Excited levels of a Cornell potential with a Gaussian contact term for charmonium, bounded by tangent power laws

In the continuum in three dimensions, H = −0.625∇² + V(r), in GeV and GeV⁻¹, for two quarks of mass 1.6, with V(r) = −0.5/r + 0.18r + 0.2e^(−r²). A level (n,ℓ) has n radial nodes and angular momentum ℓ. Bound (0,5), (1,4), (2,2), (0,6), (2,3), (4,0), (0,8), (3,4) and (0,20), with errors relative to each level's kinetic energy.

Bounds are rounded outwards (lower ones down, upper ones up). Errors and gaps come from the printed numbers.

Here V′ = 0.5/r² + 0.18 − 0.4r e^(−r²) is positive, and V″ = 0.4(2r² − 1)e^(−r²) − 1/r³. If V is a convex function of h(r), each tangent c + a h lies below V and bounds every level from below, by min–max. Concavity gives upper bounds. Any contact radius t is valid. The tables round the best t, and give the tangent's a and c, the level in the potential a h, and the bound that results. Errors are measured from the middle of the node count's intervals, in the last table.

For h = r², rV″ − V′ = −1.5/r² − 0.18 + 0.8r³e^(−r²) is negative, so V is concave in h. Then a = 0.25/t³ + 0.09/t − 0.2e^(−t²) and c = 0.03(3t² − 25)/t + 0.2(1 + t²)e^(−t²). The oscillator gives E ≤ c + M√(0.625a), with M = 4n + 2ℓ + 3. This is best where t³V′ = 0.5t + 0.18t³ − 0.4t⁴e^(−t²) equals 0.3125M².
level | M | t | a | c | level of a h | upper | error
(0,5) | 13 | 6.5 | 0.0147565 | 0.4696 | 1.2485 | 1.719 | 4.9%
(1,4) | 15 | 7.2 | 0.013170 | 0.5438 | 1.3609 | 1.905 | 12%
(2,2) | 15 | 7.2 | 0.013170 | 0.5438 | 1.3609 | 1.905 | 20%
(0,6) | 15 | 7.2 | 0.013170 | 0.5438 | 1.3609 | 1.905 | 4.0%
(2,3) | 17 | 7.8 | 0.0120653 | 0.60585 | 1.47624 | 2.083 | 17%
(4,0) | 19 | 8.4 | 0.011136 | 0.6667 | 1.5851 | 2.252 | 26%
(0,8) | 19 | 8.4 | 0.011136 | 0.6667 | 1.5851 | 2.252 | 3.1%
(3,4) | 23 | 9.6 | 0.0096576 | 0.7859 | 1.7869 | 2.573 | 17%
(0,20) | 43 | 14.7 | 0.0062012 | 1.2720 | 2.6770 | 3.949 | 1.3%

For h = −1/r^(3/2), rV″ + 5V′/2 = 0.25/r² + 0.45 + (0.8r³ − 1.4r)e^(−r²) is positive, so V is convex in h. Then a = √t (25 + 9t² − 20t³e^(−t²))/75 and c = (9t² − 5)/(30t) − (4t² − 3)e^(−t²)/15. By scaling, E ≥ c + 0.625ε(1.6a)⁴, where ε is a node-count bound for −∇² − 1/r^(3/2).
level | ε | t | a | c | level of a h | lower | error
(0,5) | −0.0000026274 | 6 | 11.3983 | 1.7722 | −0.1817 | 1.590 | 16%
(1,4) | −0.0000036803 | 5.8 | 10.525 | 1.7113 | −0.1850 | 1.526 | 45%
(2,2) | −0.00002039 | 4.7 | 6.469 | 1.3745 | −0.1463 | 1.228 | 83%
(0,6) | −0.0000010193 | 6.7 | 14.806 | 1.9851 | −0.2006 | 1.784 | 14%
(2,3) | −0.0000054596 | 5.5 | 9.295 | 1.6197 | −0.1669 | 1.452 | 72%
(4,0) | −0.00008987 | 4 | 4.507 | 1.158 | −0.152 | 1.00 | 138%
(0,8) | −0.00000021919 | 8.1 | 23.356 | 2.4094 | −0.2672 | 2.142 | 11%
(3,4) | −0.0000010267 | 6.7 | 14.806 | 1.9851 | −0.2021 | 1.783 | 75%
(0,20) | −0.0000000012827 | 14.4 | 95.69 | 4.3084 | −0.4405 | 3.867 | 4.9%

For h = r, V″ = 0.4(2r² − 1)e^(−r²) − 1/r³ is negative, so V is concave in h. Then a = 0.5/t² + 0.18 − 0.4t e^(−t²) and c = 0.2(1 + 2t²)e^(−t²) − 1/t. By scaling, E ≤ c + 0.625ε(1.6a)^(2/3), where ε is a node-count bound for −∇² + r.
level | ε | t | a | c | level of a h | upper | error
(0,5) | 6.4931 | 6.4 | 0.192207 | −0.15625 | 1.84895 | 1.6927 | 0.62%
(1,4) | 6.9993 | 6.9 | 0.19050 | −0.1449 | 1.9813 | 1.837 | 1.8%
(2,2) | 6.8689 | 6.8 | 0.19081 | −0.1471 | 1.9465 | 1.800 | 3.8%
(0,6) | 7.156 | 7.1 | 0.189919 | −0.14085 | 2.02151 | 1.8807 | 0.45%
(2,3) | 7.5047 | 7.5 | 0.188889 | −0.13333 | 2.11234 | 1.980 | 2.7%
(4,0) | 7.9442 | 7.9 | 0.18801 | −0.1266 | 2.2291 | 2.103 | 6.9%
(0,8) | 8.3982 | 8.4 | 0.187086 | −0.11905 | 2.34877 | 2.2298 | 0.26%
(3,4) | 9.1684 | 9.2 | 0.18591 | −0.1087 | 2.5534 | 2.445 | 1.9%
(0,20) | 14.553 | 14.6 | 0.18234566 | −0.068493 | 4.001070 | 3.93258 | 0.054%

A validated node count gives the true levels. They are shown with the gap between the best bounds above, the uncertified kinetic energy and mean radius, and the local power 1 + rV″/V′ there:
level | E between | envelope gap | ⟨T⟩ | ⟨r⟩ | power
(0,5) | 1.68884 and 1.68885 | 17% | 0.618 | 6.41 | 0.87
(1,4) | 1.8251 and 1.8252 | 47% | 0.664 | 6.91 | 0.89
(2,2) | 1.7748 and 1.7749 | 87% | 0.656 | 6.76 | 0.89
(0,6) | 1.87768 and 1.87769 | 14% | 0.675 | 7.09 | 0.90
(2,3) | 1.9605 and 1.9606 | 74% | 0.710 | 7.42 | 0.90
(4,0) | 2.0504 and 2.0505 | 145% | 0.762 | 7.81 | 0.91
(0,8) | 2.22777 and 2.22778 | 11% | 0.784 | 8.37 | 0.92
(3,4) | 2.4286 and 2.4287 | 77% | 0.857 | 9.13 | 0.94
(0,20) | 3.931859 and 3.931860 | 4.9% | 1.33 | 14.6 | 0.97

Of the eight steps between these levels in order of energy, the envelopes prove (4,0) < (0,8) and (3,4) < (0,20). Concavity in r² itself (Baumgartner–Grosse–Martin) puts (2,2) below (1,4) and (1,4) below (0,6), in fact by 0.050 and 0.053.